Ground-state bootstrap of a circuit of five Josephson junctions on three islands

Superconducting islands 1, 2 and 3 and the ground, 0, are joined by the junctions 1–0 (area 0.75), 1–3 (area 0.5), 2–0 (two pairs at a time), 2–3 (flux phase π) and 3–0. A junction of the default area, 1, has capacitance C and Josephson energy 1, in units of e²/2C. H = 4nᵀc⁻¹n + V, where c is the capacitance matrix in units of C, nⱼ = −i ∂/∂φⱼ counts Cooper pairs, with no cut-off, and
  V = −0.75 cos φ₁ − cos φ₃ − 0.5 cos(φ₁ − φ₃) − cos 2φ₂ + cos(φ₂ − φ₃).
Bound the ground energy E₀ on both sides.

Bounds, including derived ones, are rounded outwards (lower ones down, upper ones up). Gaps and growth factors come from the printed numbers.

Here c = [1.25, 0, −0.5; 0, 2, −1; −0.5, −1, 2.5], so the charging energy is (32n₁² + 8n₁n₂ + 16n₁n₃ + 23n₂² + 20n₂n₃ + 20n₃²)/9. The ground state is invariant under (φ₁, φ₂, φ₃) → (−φ₁, −φ₂, −φ₃). For an angle θ, write i[H, θ] = 2κm with [θ, m] = i, and V′ = i[m, V]. The stationarity of m sin tθ is the recursion 2κt⟨m cos tθ m⟩ = ⟨V′ sin tθ⟩ − ½κt³⟨cos tθ⟩. For instance, at t = 1:
  θ = φ₁: κ = 32/9, m = n₁ + 0.125n₂ + 0.25n₃, V′ = 0.75 sin φ₁ + 0.25 sin φ₃ + 0.375 sin(φ₁ − φ₃) + 0.25 sin 2φ₂ + 0.125 sin(φ₂ − φ₃)
    ⟨m cos θ m⟩ = (54 − 256⟨cos φ₁⟩ + 27⟨cos φ₃⟩ − 54⟨cos 2φ₁⟩ − 18⟨cos(φ₁ + φ₃)⟩ + 18⟨cos(φ₁ − φ₃)⟩ − 27⟨cos(2φ₁ − φ₃)⟩ − 18⟨cos(φ₁ + 2φ₂)⟩ − 9⟨cos(φ₁ + φ₂ − φ₃)⟩ + 9⟨cos(φ₁ − φ₂ + φ₃)⟩ + 18⟨cos(φ₁ − 2φ₂)⟩)/1024
  θ = φ₁ − φ₃: κ = 4, m = (4n₁ − n₂ − 2n₃)/6, V′ = (3 sin φ₁ − 2 sin φ₃ + 3 sin(φ₁ − φ₃) − 2 sin 2φ₂ − sin(φ₂ − φ₃))/6
    ⟨m cos θ m⟩ = (3 + 2⟨cos φ₁⟩ + 3⟨cos φ₃⟩ − 24⟨cos(φ₁ − φ₃)⟩ − ⟨cos(φ₁ − φ₂)⟩ − 3⟨cos(2φ₁ − φ₃)⟩ − 2⟨cos(φ₁ − 2φ₃)⟩ − 3⟨cos(2φ₁ − 2φ₃)⟩ + 2⟨cos(φ₁ + 2φ₂ − φ₃)⟩ + ⟨cos(φ₁ + φ₂ − 2φ₃)⟩ − 2⟨cos(φ₁ − 2φ₂ − φ₃)⟩)/96

For a real periodic F, H is the local energy ε = (H exp F)/exp F plus a positive form in the operators ∂ⱼ − ∂ⱼF. Take
  F = 0.19 cos φ₁ + 0.32 cos φ₃ + 0.12 cos(φ₁ − φ₃) + 0.1 cos 2φ₂ − 0.27 cos(φ₂ − φ₃)
  ∂₁F = −0.19 sin φ₁ − 0.12 sin(φ₁ − φ₃)
  ∂₂F = −0.2 sin 2φ₂ + 0.27 sin(φ₂ − φ₃)
  ∂₃F = −0.32 sin φ₃ + 0.12 sin(φ₁ − φ₃) − 0.27 sin(φ₂ − φ₃)
  ε = (−63183 − 22616 cos φ₁ + 17280 cos φ₂ − 62944 cos φ₃ + 11552 cos 2φ₁ + 9728 cos(φ₁ + φ₃) − 13328 cos(φ₁ − φ₃) + 3888 cos(φ₁ − φ₂) + 4000 cos 2φ₂ + 14040 cos(φ₂ + φ₃) + 55800 cos(φ₂ − φ₃) + 20480 cos 2φ₃ + 10944 cos(2φ₁ − φ₃) + 3040 cos(φ₁ + 2φ₂) + 4104 cos(φ₁ + φ₂ − φ₃) + 9216 cos(φ₁ − 2φ₃) − 4104 cos(φ₁ − φ₂ + φ₃) − 3040 cos(φ₁ − 2φ₂) + 12800 cos(2φ₂ + φ₃) − 12800 cos(2φ₂ − φ₃) − 17280 cos(φ₂ − 2φ₃) + 5184 cos(2φ₁ − 2φ₃) − 2880 cos(φ₁ + 2φ₂ − φ₃) − 3888 cos(φ₁ + φ₂ − 2φ₃) + 2880 cos(φ₁ − 2φ₂ − φ₃) + 9200 cos 4φ₂ − 14040 cos(3φ₂ − φ₃) + 16767 cos(2φ₂ − 2φ₃))/180000
A sum of squares proves ε ≥ −1.18, so E₀ ≥ −1.18.

At level L, an operator O combines products of up to L of V's exponentials, and of up to L − 1 with one nⱼ. Every state has ⟨O†O⟩ ≥ 0, and the ground state is stationary and has ⟨O†[H, O]⟩ ≥ 0 too. The least and greatest ⟨H⟩ that they allow bound E₀, by exactly checked semidefinite duals. The gap is from the lower bound to the best trial energy, relative to the energy gained from V, −E₀ ≈ 0.619.

L | operators | lower, from ⟨O†O⟩ alone | lower | upper | gap | seconds
1 | 14 | −1.180 | −0.786 | none | 0.27 | 0.1
2 | 88 | −0.634 | −0.6210 | 1.783 | 0.0027 | 45

Trial states give E₀ ≤ −0.432 (a product state) and E₀ ≤ −0.6193 (all |nⱼ| ≤ 9). The bootstrap's upper bound can't pass about 0.041, the ground energy with n shifted by (0.5, 0.5, 0), whose commutators are the same. With constraints left out at level 2:

restriction | lower | distance from the best trial energy grows by
no exponential multiplies an nⱼ | −0.638 | ×11
⟨O†[H, O]⟩ ≥ 0 only at level 1, stationarity kept | −0.632 | ×7.5
no new operator uses φ₂ − φ₃ | −0.650 | ×18

The constraints bound other means too. The last two columns are uncertified.

mean of | certified at level 2, with ⟨H⟩ ≤ the trial energy | an optimum of ⟨O†O⟩ ≥ 0 at level 1 | product state
cos φ₁ | [0.258, 0.282] | 0.41 | 0.26
cos(φ₁ − φ₃) | [0.215, 0.238] | 0.37 | 0.13
cos 2φ₂ | [0.108, 0.122] | 0.30 | 0.11
cos(φ₂ − φ₃) | [−0.403, −0.370] | −0.55 | −0.11

O = −0.1 sin φ₁ − sin φ₃ + 0.1 sin(φ₁ − φ₃) + 0.4 sin(φ₂ − φ₃) has zero mean, ⟨O[H, O]⟩ ≤ 1.357 and ⟨O²⟩ ≥ 0.505, so E₁ − E₀ ≤ 2.688 (diagonalization gives 1.987). Second-order perturbation theory gives −0.5799, which is provably too high.